Choosing moments to bound the energy of butalene in the Hubbard model

The molecule is C₆H₄, with the SMILES C1=CC2=C1C=C2. Its six carbons, numbered in that order, have one π orbital each, and the seven bonds are 1–2–3–4–5–6, 1–4 and 3–6. The Hamiltonian is H = −t Σ hᵢⱼ + U Σ nᵢ↑nᵢ↓, where hᵢⱼ = Σσ (c†ᵢσ cⱼσ + h.c.) hops along a bond. Here t = 1 and U = 4, so energies are in units of t.

E₀ is the lowest energy of this finite lattice model with six π electrons. Which of 11 families of constraints raise a lower bound on it most cheaply?

Bounds are rounded outwards (lower ones down, upper ones up), and in the table of candidates, shares between 1.5% and 2% are rounded down. Unless stated otherwise, gaps and percentages come from the printed numbers.

The Hückel levels are ±2.414, ±1 and ±0.414, so six free electrons close a shell below a gap of 0.828, at a total of −7.66. With the interaction, the best determinant found, which breaks spin symmetry with |n↑ − n↓| up to 0.80, gives E₀ ≤ −3.03560, and a Lanczos vector of spin 0 over 400 determinants gives E₀ ≤ −3.61932. Their difference, 0.58372, serves as the correlation energy.

A ground state makes the matrix ⟨A†B⟩ positive semidefinite for A, B in any list of operators, and has ⟨A†(Σnᵢ − 6)⟩ = 0, so the least ⟨H⟩ under these conditions is a lower bound. The first list has 1, cᵢσ, nᵢ, nᵢ↑nᵢ↓, cᵢ↑cᵢ↓, the spins Sᵢ and their adjoints. Averaging over spin rotations, particle–hole conjugation and the four permutations of the atoms that preserve H leaves 30 unknown moments, and the bound is −7.65686, which up to rounding is no better than dropping the interaction. No state has the optimal moments found. They make atom 3 empty, single and double with probabilities p₀ = 0.000, p₁ = 1.000 and p₂ = 0.000, for which Cauchy–Schwarz limits √(⟨h₂₃⟩² + ⟨h₃₄⟩² + ⟨h₃₆⟩²) to √(8p₁)(√p₀ + √p₂) = 0.00, yet they have √(1.414² + 0.000² + 1.414²) = 2.00.

At atom 3 the equations of motion are
  [c₃↑, H] = −c₂↑ − c₄↑ − c₆↑ + 4n₃↓c₃↑,
  [n₃↓c₃↑, H] = 4n₃↓c₃↑ − (n₃↓c₂↑ − S⁻₃c₂↓ + c†₂↓c₃↑c₃↓) − (n₃↓c₄↑ − S⁻₃c₄↓ + c†₄↓c₃↑c₃↓) − (n₃↓c₆↑ − S⁻₃c₆↓ + c†₆↓c₃↑c₃↓).
They suggest some of these 11 candidates, each taken together with adjoints, spin-rotated images and i ↔ j:
- Hubbard operators: nᵢ↓cᵢ↑ on the 6 atoms
- bond hops: c†ᵢσ cⱼσ′ on the 7 bonds
- bond pairs: cᵢσ cⱼσ′ on the 7 bonds
- spin-dressed electrons: Sᶻᵢcⱼ↑ + S⁻ᵢcⱼ↓ on the 7 bonds
- charge-dressed electrons: nᵢcⱼ↑ on the 7 bonds
- pair-dressed holes: c†ⱼ↓cᵢ↑cᵢ↓ on the 7 bonds
- spin twists: Sᵢ×Sⱼ on the 7 bonds
- assisted hops: Σσ (nᵢ,−σ − ½)c†ᵢσ cⱼσ on the 7 bonds
- distant spin dressings: Sᶻᵢcₖ↑ + S⁻ᵢcₖ↓ on the 6 pairs i, k two bonds apart
- three-site operators: the spin-½ parts of c†cc, one factor per atom, on the 10 connected triples
- two-site density matrices: ρ ⪰ 0 on the 7 bonds

Each round tries every candidate left. The table gives the share of the remaining gap that it closes, and in brackets the moments that it adds. Of those that close at least 2% and a third of the round's largest share, the best per added moment is kept. A row ends when its family is kept. We stop after six rounds. Figures for sets whose bounds aren't printed use unrounded values.

candidate | round 1 | round 2 | round 3 | round 4 | round 5 | round 6
Hubbard operators | 85% (7)
bond hops | 63% (34) | 0% (34) | 11% (31) | 0.1% (26) | 1.6% (2) | 0% (2)
bond pairs | 47% (16) | 0% (16) | 0% (13) | 0% (13) | 3% (0) | 4% (0)
spin-dressed electrons | 0% (21) | 60% (25)
charge-dressed electrons | 58% (21) | 16% (25) | 5% (36) | 6% (43) | 23% (34)
pair-dressed holes | 47% (16) | 5% (23) | 3% (39) | 3% (46) | 12% (39) | 37% (43)
spin twists | 0% (8) | 0% (8) | 18% (8) | 0% (8) | 0% (8) | 0% (8)
assisted hops | 44% (62) | 0% (59) | 0% (59) | 0% (59) | 0.4% (43) | 0.2% (43)
distant spin dressings | 0% (17) | 42% (23) | 50% (34)
three-site operators | 0% (127) | 17% (147) | 65% (179) | 52% (198)
two-site density matrices | 34% (3) | 0% (0) | 0% (0) | 0% (0) | 0% (0) | 0% (0)

round | added | moments | largest block | seconds for the kept set | E₀ ≥ | gap/correlation energy
1 | Hubbard operators | 37 | 4 | 0.02 | −4.21947 | 103%
2 | spin-dressed electrons | 62 | 8 | 0.02 | −3.85690 | 41%
3 | distant spin dressings | 96 | 11 | 0.03 | −3.73693 | 20%
4 | three-site operators | 294 | 26 | 0.1 | −3.67536 | 9.6%
5 | charge-dressed electrons | 328 | 30 | 0.2 | −3.66220 | 7.3%
6 | pair-dressed holes | 371 | 34 | 0.2 | −3.64629 | 4.6%

The spin-dressed electrons work together with the Hubbard operators: they raise the bound by under 0.001 in round 1, but by 0.36257 in round 2. Once the Hubbard operators are in, the gain from bond hops falls from 2.548 to under 0.001. Leaving one family out of the final set multiplies its gap by 2.5 (Hubbard operators), 4.2 (spin-dressed electrons), 1.54 (distant spin dressings), 3.4 (three-site operators), 1.82 (charge-dressed electrons) and 1.59 (pair-dressed holes).

Here are some uncertified moments of the optima found, beside the symmetry-averaged trial state's. Spin correlations are left out where the energy needn't fix them yet.

moment | round 1 | round 2 | round 6 | trial state
⟨n₁↑n₁↓⟩ | 0.080 | 0.087 | 0.091 | 0.093
⟨n₃↑n₃↓⟩ | 0.087 | 0.096 | 0.100 | 0.101
⟨h₁₂⟩ | 0.978 | 0.908 | 0.867 | 0.882
⟨h₁₄⟩ | 0.924 | 0.946 | 0.949 | 0.947
⟨h₃₄⟩ | 0.541 | 0.421 | 0.373 | 0.363
⟨S₁·S₂⟩ | – | −0.357 | −0.307 | −0.314
⟨S₁·S₄⟩ | – | −0.392 | −0.350 | −0.347
⟨S₃·S₄⟩ | – | −0.263 | −0.172 | −0.180

The mean occupations per one-electron orbital, each rounded on its own, are:

level | round 1 | round 2 | round 6 | trial state
−2.414 | 1.924 | 1.875 | 1.858 | 1.861
−1.000 | 1.707 | 1.708 | 1.679 | 1.681
−0.414 | 1.383 | 1.464 | 1.484 | 1.478
0.414 | 0.617 | 0.536 | 0.516 | 0.522
1.000 | 0.293 | 0.292 | 0.321 | 0.319
2.414 | 0.076 | 0.125 | 0.142 | 0.139

With the multipliers checked in interval arithmetic, the families kept give −3.64629 ≤ E₀ ≤ −3.61932. For other values of U, here is the bracket with the first list and Hubbard operators, and the share of it that one more family closes.

U | 1 | 2 | 8 | 16
E₀ ≤ | −6.281 | −5.159 | −2.177 | −1.178
E₀ ≥ | −6.384 | −5.466 | −2.828 | −1.634
bond hops | 0% | 0% | 0% | 0%
bond pairs | 0% | 0% | 0% | 0%
spin-dressed electrons | 60% | 61% | 61% | 63%
charge-dressed electrons | 23% | 18% | 17% | 16%
pair-dressed holes | 8% | 6% | 4% | 2%
spin twists | 0% | 0% | 0% | 0%
assisted hops | 0% | 0% | 0% | 0%
distant spin dressings | 49% | 46% | 35% | 20%
three-site operators | 35% | 24% | 13% | 7%
two-site density matrices | 0% | 0% | 0% | 0%